A wire network of seven cells at flux 1/5 per square

· 1 2 ·
3 1 4 4
5 6 7 ·
5 · · ·

Equal digits mark the unit squares of one cell, and thin wires follow the cells' outlines. With f = 1/5 flux quanta per square, bound the lowest eigenvalue λ of (−i d/ds − a)², where a is the vector potential along a wire and junctions are Kirchhoff. In a superconductor, λ sets the Little–Parks shift of Tc.

Bounds are rounded outwards (lower ones down, upper ones up). Percentages come from the printed bounds.

From the picture's lower left corner, the junctions are at A(2, 4), B(1, 3), C(2, 3), D(3, 3), E(0, 2), F(1, 2), G(2, 2), H(3, 2), I(1, 1), J(2, 1). A ring of length P whose flux is δ from an integer costs at least (2πδ/P)². Share out each wire's kinetic energy among rings:

cells enclosed | wires | P | flux | level | share | share×level ≥
1 | AB AC BF CG FG | 6 | 2/5 | 4π²/225 | 1/6 | 0.0292
2 | AC AD CD | 4 | 1/5 | π²/100 | 1/3 | 0.0328
3 | BE BF EF | 4 | 1/5 | π²/100 | 1/6 | 0.0164
4 | CD CG DH GH | 6 | 2/5 | 4π²/225 | 1/6 | 0.0292
5 | EF EI FI | 6 | 2/5 | 4π²/225 | 1/6 | 0.0292
7 | GH GJ HJ | 4 | 1/5 | π²/100 | 1/3 | 0.0328
1, 2 | AB AD BF CD CG FG | 8 | 3/5 | π²/100 | 1/6 | 0.0164
1, 3 | AB AC BE CG EF FG | 8 | 3/5 | π²/100 | 1/6 | 0.0164
2, 4 | AC AD CG DH GH | 8 | 3/5 | π²/100 | 1/6 | 0.0164
3, 5 | BE BF EI FI | 8 | 3/5 | π²/100 | 1/3 | 0.0328
4, 7 | CD CG DH GJ HJ | 8 | 3/5 | π²/100 | 1/6 | 0.0164
5, 6 | EF EI FG GJ IJ | 8 | 3/5 | π²/100 | 1/3 | 0.0328
6, 7 | FG FI GH HJ IJ | 6 | 2/5 | 4π²/225 | 1/6 | 0.0292
1, 2, 4, 6, 7 | AB AD BF DH FI HJ IJ | 12 | 7/5 | π²/225 | 1/6 | 0.0073
1, 3, 4, 5, 6 | AB AC BE CD DH EI GH GJ IJ | 16 | 8/5 | π²/400 | 1/6 | 0.0041
1, 2, 3, 4, 6, 7 | AB AD BE DH EF FI HJ IJ | 14 | 8/5 | 4π²/1225 | 1/6 | 0.0053

No wire's shares may exceed 1 in all, and each wire collects share×level from every ring through it. The phase θ is for later.

wire | cells beside it | ℓ | θ = 2πf∫x dy | share used | cost per probability
AB | 1 | 2 | −2π/5 | 1 | 0.0292 + 0.0164 + 0.0164 + 0.0073 + 0.0041 + 0.0053 = 0.0787
AC | 1, 2 | 1 | −4π/5 | 1 | 0.0292 + 0.0328 + 0.0164 + 0.0164 + 0.0041 = 0.0989
AD | 2 | 2 | −6π/5 | 1 | 0.0328 + 0.0164 + 0.0164 + 0.0073 + 0.0053 = 0.0782
BE | 3 | 2 | 0 | 1 | 0.0164 + 0.0164 + 0.0328 + 0.0041 + 0.0053 = 0.0750
BF | 1, 3 | 1 | −2π/5 | 1 | 0.0292 + 0.0164 + 0.0164 + 0.0328 + 0.0073 = 0.1021
CD | 2, 4 | 1 | 0 | 1 | 0.0328 + 0.0292 + 0.0164 + 0.0164 + 0.0041 = 0.0989
CG | 1, 4 | 1 | −4π/5 | 1 | 0.0292 + 0.0292 + 0.0164 + 0.0164 + 0.0164 + 0.0164 = 0.1240
DH | 4 | 3 | −8π/5 | 1 | 0.0292 + 0.0164 + 0.0164 + 0.0073 + 0.0041 + 0.0053 = 0.0787
EF | 3, 5 | 1 | 0 | 1 | 0.0164 + 0.0292 + 0.0164 + 0.0328 + 0.0053 = 0.1001
EI | 5 | 4 | 2π/5 | 1 | 0.0292 + 0.0328 + 0.0328 + 0.0041 = 0.0989
FG | 1, 6 | 1 | 0 | 1 | 0.0292 + 0.0164 + 0.0164 + 0.0328 + 0.0292 = 0.1240
FI | 5, 6 | 1 | −2π/5 | 1 | 0.0292 + 0.0328 + 0.0292 + 0.0073 + 0.0053 = 0.1038
GH | 4, 7 | 1 | 0 | 1 | 0.0292 + 0.0328 + 0.0164 + 0.0292 + 0.0041 = 0.1117
GJ | 6, 7 | 1 | −4π/5 | 1 | 0.0328 + 0.0164 + 0.0328 + 0.0041 = 0.0861
HJ | 7 | 2 | −6π/5 | 1 | 0.0328 + 0.0164 + 0.0292 + 0.0073 + 0.0053 = 0.0910
IJ | 6 | 1 | 0 | 1 | 0.0328 + 0.0292 + 0.0073 + 0.0041 + 0.0053 = 0.0787

The cheapest wire bounds the whole, so λ ≥ 0.0750, set by BE. From above, London's trial state has constant modulus. If its phase winds (1, 0, 0, 0, 0, 0, 0) times around the cells, its loop currents 2πj obey Kirchhoff's equations, with lengths as resistances and winding − flux as the source:

6j₁ − j₂ − j₃ − j₄ − j₆ = 1 − 2/5
−j₁ + 4j₂ − j₄ = −1/5
−j₁ + 4j₃ − j₅ = −1/5
−j₁ − j₂ + 6j₄ − j₇ = −2/5
−j₃ + 6j₅ − j₆ = −2/5
−j₁ − j₅ + 4j₆ − j₇ = −1/5
−j₄ − j₆ + 4j₇ = −1/5

Thus j ≈ (0.0531, −0.0574, −0.0593, −0.0826, −0.0902, −0.0821, −0.0912), and Σj×(right side) ≈ 0.1590. Times 4π², over the total length 25, this gives λ ≤ 0.2511. The windings (1, 0, 0, 0, 1, 0, 0) give the next-lowest value, 0.2572.

Solving on each wire gives an exact count. The levels below k² number Σ⌊kℓ/π⌋ plus the negative pivots of the Hermitian matrix with diagonal Σ cot kℓ and off-diagonals −Σexp(iθ)/sin kℓ.

Here every kℓ is below π, so only the pivots count.

k | pivots, A to J | count
0.4589 | 3.55, 3.11, 4.43, 0.849, 1.85, 1.52, 4.43, 0.462, 2.18, 0.021 | 0
0.459 | 3.55, 3.11, 4.43, 0.848, 1.85, 1.51, 4.43, 0.452, 2.16, −0.016 | 1

The count gives 0.210589 ≤ λ ≤ 0.210681. The rings reach 36% of that upper bound, and London's exceeds it by 19%.

The three methods at this and other fields:

flux f | rings' bound, best shares | λ | London's bound | windings
1/16 | 0.0246 | 0.0392 to 0.0393 | 0.0399 | (0, 0, 0, 0, 0, 0, 0)
1/8 | 0.0797 | 0.142 to 0.143 | 0.160 | (0, 0, 0, 0, 0, 0, 0)
3/16 | 0.0879 | 0.203 to 0.204 | 0.232 | (1, 0, 0, 0, 0, 0, 0)
1/5 | 0.0801 | 0.210589 to 0.210681 | 0.252 | (1, 0, 0, 0, 0, 0, 0)
1/4 | 0.112 | 0.224 to 0.225 | 0.244 | (1, 0, 0, 1, 1, 0, 0)
3/8 | 0.0837 | 0.207 to 0.208 | 0.261 | (1, 0, 0, 1, 1, 0, 0)
1/2 | 0.118 | 0.220 to 0.221 | 0.360 | (1, 0, 1, 1, 1, 0, 1)